Ising model on the Lieb lattice, with J₁, J₂, J₃, Y and h

The infinite Lieb lattice consists of the integer points (x, y) with no odd coordinate (type A) or one (type B), with metric R² = x² + y². Each site has a spin σ = ±1, and H = Σ J σᵢσⱼ + Σ Y σᵢσⱼσₖσₗ − Σ h σᵢ, counting each pair once, with couplings labelled by symmetry class. Y acts on every image of the 4-site cluster (−1,0), (0,0), (1,0), (0,1) (4/3 per site).

class | R² | example | pairs per site
1 | 1 | (0,0) to (1,0), A–B | 4/3
2 | 2 | (1,0) to (0,1), B–B | 4/3
3 | 4 | (0,0) to (2,0), A–A | 2/3

Bound the ground-state energy per site, E₀, for (J₁, J₂, J₃, Y, h) = (5, 4, 1, 1, 2), (4, 1, 1, −1, 3) and (8, 4, 1, −1, 6).

With spatial averages M = ⟨σ⟩, C = ⟨σᵢσⱼ⟩ and U = ⟨σᵢσⱼσₖσₗ⟩, the energy per site is E = (4/3)J₁C₁ + (4/3)J₂C₂ + (2/3)J₃C₃ + (4/3)YU − (1/3)hM_A − (2/3)hM_B. An inequality that holds in every state of a small cluster can be averaged over all the cluster's symmetry images. That makes it a linear constraint on these moments in any configuration, periodic or not. Below, a, b, c, … are the values on a cluster's sites, in order, and brackets give the classes of their pairs. Each step adds a constraint that the last optimum violates, and minimizes E again. The steps were picked from a wider search, with the final certificate known.

For (5, 4, 1, 1, 2), E = −(2/3)M_A − (4/3)M_B + (20/3)C₁ + (16/3)C₂ + (2/3)C₃ + (4/3)U. Term by term, E ≥ −16 at the moments (M_A, M_B, C₁, C₂, C₃, U) = (1, 1, −1, −1, −1, −1).
On the pair a (1,0), b (0,1) [types BB; in class 2], L₁ = ⟨(1−a)(1−b)⟩ = 1 − 2M_B + C₂ ≥ 0. It was −2 at the last optimum; now linear programming gives E ≥ −44/3 at (1, 0, −1, −1, −1, −1).
On (0,0), (2,0) [types AA; in class 3], L₂ = ⟨(1−a)(1−b)⟩ = 1 − 2M_A + C₃ ≥ 0. It was −2; now E ≥ −14 at (0, 0, −1, −1, −1, −1).
On the right triangle a (0,0), b (1,0), c (0,1) [types ABB; ab, ac in class 1; bc in 2], ⟨(a+b+c)²⟩ = 3 + 4C₁ + 2C₂ ≥ 1, as the sum is odd, so L₃ = 1 + 2C₁ + C₂ ≥ 0. It was −2; now E ≥ −22/3 at (0, 0, 0, −1, −1, −1).
On a (−1,0), b (0,0), c (1,0), d (0,1) [types BABB], add these lines, whose means follow the arrows:
  ab + bc → 2C₁
  ad + cd → 2C₂
  2abcd → 2U
Over 2⁴ states the least sum is −2, so L₄ = 1 + C₁ + C₂ + U ≥ 0. It was −1; now E ≥ −6 at (0, 0, 0, −1, −1, 0).
The certificate is E + 6 = (2/3)L₁ + (1/3)L₂ + (8/3)L₃ + (4/3)L₄ + (2/3)(1 + C₂) + (1/3)(1 + C₃), in which no term is negative. From above, a search of periodic cells suggests σ = −1 only at (0,0), (1,0), (1,2), with periods (2,2), (2,−2) (6-site √2×√2 cell). Per cell 4 of 8, 8 of 8 and 4 of 4 pairs are antiparallel, which matches the optimum, so E₀ = −6.
Relative to the ordering energy (a uniformly random configuration’s energy minus this one’s), 6, the gap went 167%, 144%, 133%, 22%, 0, and dropping one constraint reopens it to 22% (L₁), 11% (L₂), 89% (L₃) or 22% (L₄). For general couplings the multipliers are h/3 on L₁, h/6 on L₂, (2J₁ − 2Y)/3 on L₃, 4Y/3 on L₄, (4J₂ − 2J₁ − 2Y − h)/3 on (1 + C₂) and (4J₃ − h)/6 on (1 + C₃). Varying J₂ alone, the proof holds for J₂ ≥ 7/2.

For (4, 1, 1, −1, 3), E = −M_A − 2M_B + (16/3)C₁ + (4/3)C₂ + (2/3)C₃ − (4/3)U. With L₁ to L₄, E ≥ −8 at (0, 1, −1, 1, −1, 1).
On (0,0), (1,0) [types AB; in class 1], L₅ = ⟨(1−a)(1−b)⟩ = 1 − M_A − M_B + C₁ ≥ 0. It was −1; now E ≥ −7 at (−1, 1, −1, 1, −1, 1).
On the sites of L₂, L₆ = ⟨(1+a)(1+b)⟩ = 1 + 2M_A + C₃ ≥ 0. It was −2; now E ≥ −6 at (0, 0, −1, 1, −1, 1).
On (0,0), (1,0), (2,0) [types ABA; ab, bc in 1; ac in 3], (a+b+c)² ≥ 1 gives L₇ = 1 + 2C₁ + C₃ ≥ 0. It was −2; now E ≥ −17/3 at (−1, 1, −1, 1, 1, 1).
On the sites of L₄, add:
  ab + bc → 2C₁
  −(ad + cd) → −2C₂
  −2abcd → −2U
Over 2⁴ states the least sum is −2, so L₈ = 1 + C₁ − C₂ − U ≥ 0. It was −2; now E ≥ −43/9 at (1/3, 1/3, −1/3, −1/3, −1/3, 1).
On the centred square a (0,−1), b (−1,0), c (0,0), d (1,0), e (0,1) [types BBABB], add:
  −8c → −8M_A
  −4(a + b + d + e) → −16M_B
  4(ac + bc + cd + ce) → 16C₁
  ab + ad + be + de → 4C₂
  −2(abcd + abce + acde + bcde) → −8U
Over 2⁵ states the least sum is −12, so L₉ = 3 − 2M_A − 4M_B + 4C₁ + C₂ − 2U ≥ 0. It was −8/3; now E ≥ −31/9 at (1/3, −1/3, −1/3, −1/3, −1/3, 1).
On the sites of L₉, add:
  ab + ad + be + de → 4C₂
  −2(abcd + abce + acde + bcde) → −8U
Over 2⁵ states the least sum is −4, so L₁₀ = 1 + C₂ − 2U ≥ 0. It was −4/3; now E ≥ −10/3 at (1/2, −1/4, −1/2, 0, 0, 1/2).
The certificate is E + 10/3 = (11/12)L₃ + (2/3)L₇ + (1/6)L₈ + (1/2)L₉ + (1/12)L₁₀. Take σ = −1 only where 2x + y ≡ 0, 3 mod 4 (6-site cell). Per cell 6 of 8, 4 of 8 and 2 of 4 pairs are antiparallel, and the moments are (0, 0, −1/2, 0, 0, 1/2), so E₀ = −10/3.
Relative to the ordering energy, 10/3, the gap went 140%, 110%, 80%, 70%, 43%, 3.3%, 0, and dropping one constraint reopens it to 37% (L₃), 25% (L₇), 10% (L₈), 30% (L₉) or 3.3% (L₁₀). The simpler choice of σ = −1 on type A and σ = +1 on type B has moments (−1, 1, −1, 1, 1, −1), so the certificate's nonzero term is L₁₀ = 4, and it lies (1/12)·4 = 1/3 above the lower bound.

For (8, 4, 1, −1, 6), E = −2M_A − 4M_B + (32/3)C₁ + (16/3)C₂ + (2/3)C₃ − (4/3)U. With L₁ to L₁₀, E ≥ −36/5 at (1/5, 1/5, −1/5, −3/5, −3/5, 1/5).
On a (0,0), b (1,0), c (2,0), d (0,1), e (2,1), f (1,2) [types ABABBB], add:
  −6(a + c) → −12M_A
  f − 3(d + e) − 7b → −12M_B
  6(ab + bc) + 2(ad + ce) → 16C₁
  3(bd + be) + df + ef → 8C₂
  6ac → 6C₃
  de − bf → 0, in a further class 3″, with R² = 4
  2(ae + cd) − 2(af + cf) → 0, in a further class 4, with R² = 5
Over 2⁶ states the least sum is −14, so L₁₁ = 7 − 6M_A − 6M_B + 8C₁ + 4C₂ + 3C₃ ≥ 0. It was −6/5; now E ≥ −7 at (0, 1/4, −1/4, −1/2, −1/2, 1/4).
The certificate is E + 7 = (1/2)L₁ + (7/2)L₃ + (1/6)L₇ + (1/2)L₉ + (1/6)L₁₀ + (1/6)L₁₁. Take σ = −1 only at (0,0), (0,1), (2,1), (2,2), (0,3), with periods (4,0), (2,4) (12-site cell). Per cell 10 of 16, 12 of 16 and 6 of 8 pairs are antiparallel, which matches the optimum, so E₀ = −7.
Relative to the ordering energy, 7, the gap went 2.9%, 0, and dropping one constraint reopens it to 7.9% (L₁), 46% (L₃), 0.68% (L₇), 14% (L₉), 4.8% (L₁₀) or 2.9% (L₁₁). As C₂ = −1/2 + (1/4)L₁ + (5/12)L₃ − (1/4)L₇ − (1/4)L₉ + (1/4)L₁₀ + (1/12)L₁₁, any configuration within ε of E₀ has −1/2 − (3/2)ε ≤ C₂ ≤ −1/2 + (3/2)ε.

The searches whose results were kept took 0.5 s.